Cutting an acyclic C₁₄H₁₆ non-Kekulé diradical into fragments: lower bounds in the extended Hubbard model

The molecule is C₁₄H₁₆, with the SMILES [CH2]C([CH2])=CC=CC(=C)C=CC(=C)C=C. Its 14 carbons, numbered in that order, have one π orbital each, and the 13 bonds are 1–2–3, 4–5–6–7–8, 9–10–11–12, 13–14, 2–4, 7–9 and 11–13. The Hamiltonian is H = −t Σ hᵢⱼ + U Σ nᵢ↑nᵢ↓ + V Σ (nᵢ − 1)(nⱼ − 1), where hᵢⱼ = Σσ (c†ᵢσ cⱼσ + h.c.) hops along a bond. Here t = 1, U = 6 and V = 1.5 on the bonds, so energies are in units of t.

We bound E₀, the lowest energy of this finite lattice model with 14 π electrons, using interacting pieces of at most five atoms.

Bounds are rounded outwards (lower ones down, upper ones up, after a tiny safety margin that can shift even round values). Gaps and percentages come from the printed numbers.

From above, the best determinant found, with Sᶻ = 1, gives −5.370 and a matrix-product state of bond dimension 200 gives E₀ ≤ −6.648, with a hopping energy of −11.4. For a lower bound, put xᵢ = nᵢ − 1 and qᵢ = xᵢ²/2. Since Σxᵢ = 0, the on-site terms equal 6Σqᵢ. If H is cut into pieces, E₀ is at least the sum of their lowest eigenvalues, each taken over all electron numbers N and spins S (Anderson's bound).

Start with the bonds. Each term is shared equally among those of the 13 pieces that contain it. Like pieces share a row.

piece | how many | N, S | energy ≥
−h₁₂ + 6q₁ + 2q₂ + (3/2)x₁x₂ | 4 | 2, 0 | −1.10850
−h₂₄ + 2q₂ + 3q₄ + (3/2)x₂x₄ | 5 | 2, 0 | −1.56156
−h₄₅ + 3(q₄ + q₅) + (3/2)x₄x₅ | 3 | 2, 0 | −1.38601
−h₁₃,₁₄ + 3q₁₃ + 6q₁₄ + (3/2)x₁₃x₁₄ | 1 | 2, 0 | −1.00001

So E₀ ≥ −4×1.10850 − 5×1.56156 − 3×1.38601 − 1.00001 = −17.39984. The pieces' ground states disagree: ⟨q₁₃⟩ is 0.100 in {13, 14} but 0.189 in {11, 13} (the symmetry-averaged trial state has 0.082). Moving a little of a term to the piece where it contributes the higher energy raises the sum.

The next table tunes the shares, then adds a free-electron piece that spans the whole graph (its minimum is −Σ|one-electron levels|), and then lets overlapping pieces trade terms Sᵢ·Sⱼ, xᵢxⱼ and longer hops that cancel in the sum. A piece that lies inside a larger one is dropped.

pieces | how many | atoms in each | equal | tuned | free piece | trades | gap/hopping energy | seconds
bonds | 13 | 2 | −17.400 | −17.080 | −13.041 | −13.041 | 56% | 2.2
stars (an atom and its neighbours) | 9 | 3–4 | −9.442 | −7.547 | −7.547 | −7.485 | 7.3% | 3.2
connected triples | 15 | 3 | −10.677 | −8.845 | −8.845 | −8.824 | 19% | 3.1
connected sets of four | 16 | 4 | −9.938 | −7.345 | −7.345 | −7.175 | 4.6% | 9.1
bonds with all their neighbours | 8 | 4–5 | −8.960 | −7.105 | −7.105 | −7.021 | 3.3% | 7.9

For the bonds with all their neighbours, the three steps remove 80%, 0% and 4% of the equal shares' gap.

Here is a whole certificate on the bonds with all their neighbours, with the shares from the column “tuned” rounded. A piece's slack is its mean in the trial state less its bound.

piece | copies | N, S | energy ≥ | slack
−(h₁₂ + h₂₃ + h₂₄) − 0.29h₄₅ + 6(q₁ + q₂ + q₃) + 5.01q₄ − 0.22q₅ + 1.5(x₁x₂ + x₂x₃ + x₂x₄) + 1.05x₄x₅ | 1 | 5, 1/2 | −1.689 | 0.058
0.01q₄ + 0.02q₅ + 0.01x₄x₅ | 1 | 2, 0 or 2, 1 | −0.001 | 0.003
−0.71h₄₅ − 0.91h₅₆ − 0.16h₆₇ + 0.98q₄ + 6.04q₅ + 4.47q₆ − 0.08q₇ + 0.44x₄x₅ + 1.06x₅x₆ + 1.18x₆x₇ | 1 | 3, 1/2 or 5, 1/2 | −1.037 | 0.142
−0.09h₅₆ − 0.3h₆₇ − 0.27h₇₈ − 0.15h₇₉ + 0.16q₅ + 1.72q₆ + 1.44q₇ + 1.46q₈ − 0.04q₉ + 0.44x₅x₆ + 0.34x₆x₇ + 0.26x₇x₈ + 0.02x₇x₉ | 1 | 4, 0 or 6, 0 | −0.433 | 0.043
−0.54h₆₇ − 0.73h₇₈ − 0.85h₇₉ − 0.48h₉,₁₀ − 0.19q₆ + 4.64q₇ + 4.54q₈ + 5.69q₉ + 0.76q₁₀ − 0.02x₆x₇ + 1.24x₇x₈ + 1.47x₇x₉ + 0.99x₉x₁₀ | 1 | 5, 1/2 | −1.411 | 0.120
−0.01h₉,₁₀ + 0.03(q₉ + q₁₀) + 0.01x₇x₉ | 1 | 2, 0 or 4, 0 | −0.011 | 0.004
−0.51h₉,₁₀ − 0.73h₁₀,₁₁ − 0.59h₁₁,₁₂ − 0.25h₁₁,₁₃ + 0.32q₉ + 5.29q₁₀ + 3.4q₁₁ + 3.52q₁₂ − 0.03q₁₃ + 0.51x₉x₁₀ + 1.28x₁₀x₁₁ + 0.77x₁₁x₁₂ + 0.36x₁₁x₁₃ | 1 | 5, 1/2 | −1.155 | 0.085
−0.27h₁₀,₁₁ − 0.41h₁₁,₁₂ − 0.75h₁₁,₁₃ − h₁₃,₁₄ − 0.08q₁₀ + 2.6q₁₁ + 2.48q₁₂ + 6.03q₁₃ + 6q₁₄ + 0.22x₁₀x₁₁ + 0.73x₁₁x₁₂ + 1.14x₁₁x₁₃ + 1.5x₁₃x₁₄ | 1 | 4, 0 or 6, 0 | −1.382 | 0.016

So E₀ ≥ −1.689 − 0.001 − 1.037 − 0.433 − 1.411 − 0.011 − 1.155 − 1.382 = −7.119. The slacks add up to 0.471, which is this certificate's gap, and 30% of that lies in the piece on {4, 5, 6, 7}. The best entry in the table of all the cuts gives −7.021 ≤ E₀ ≤ −6.648.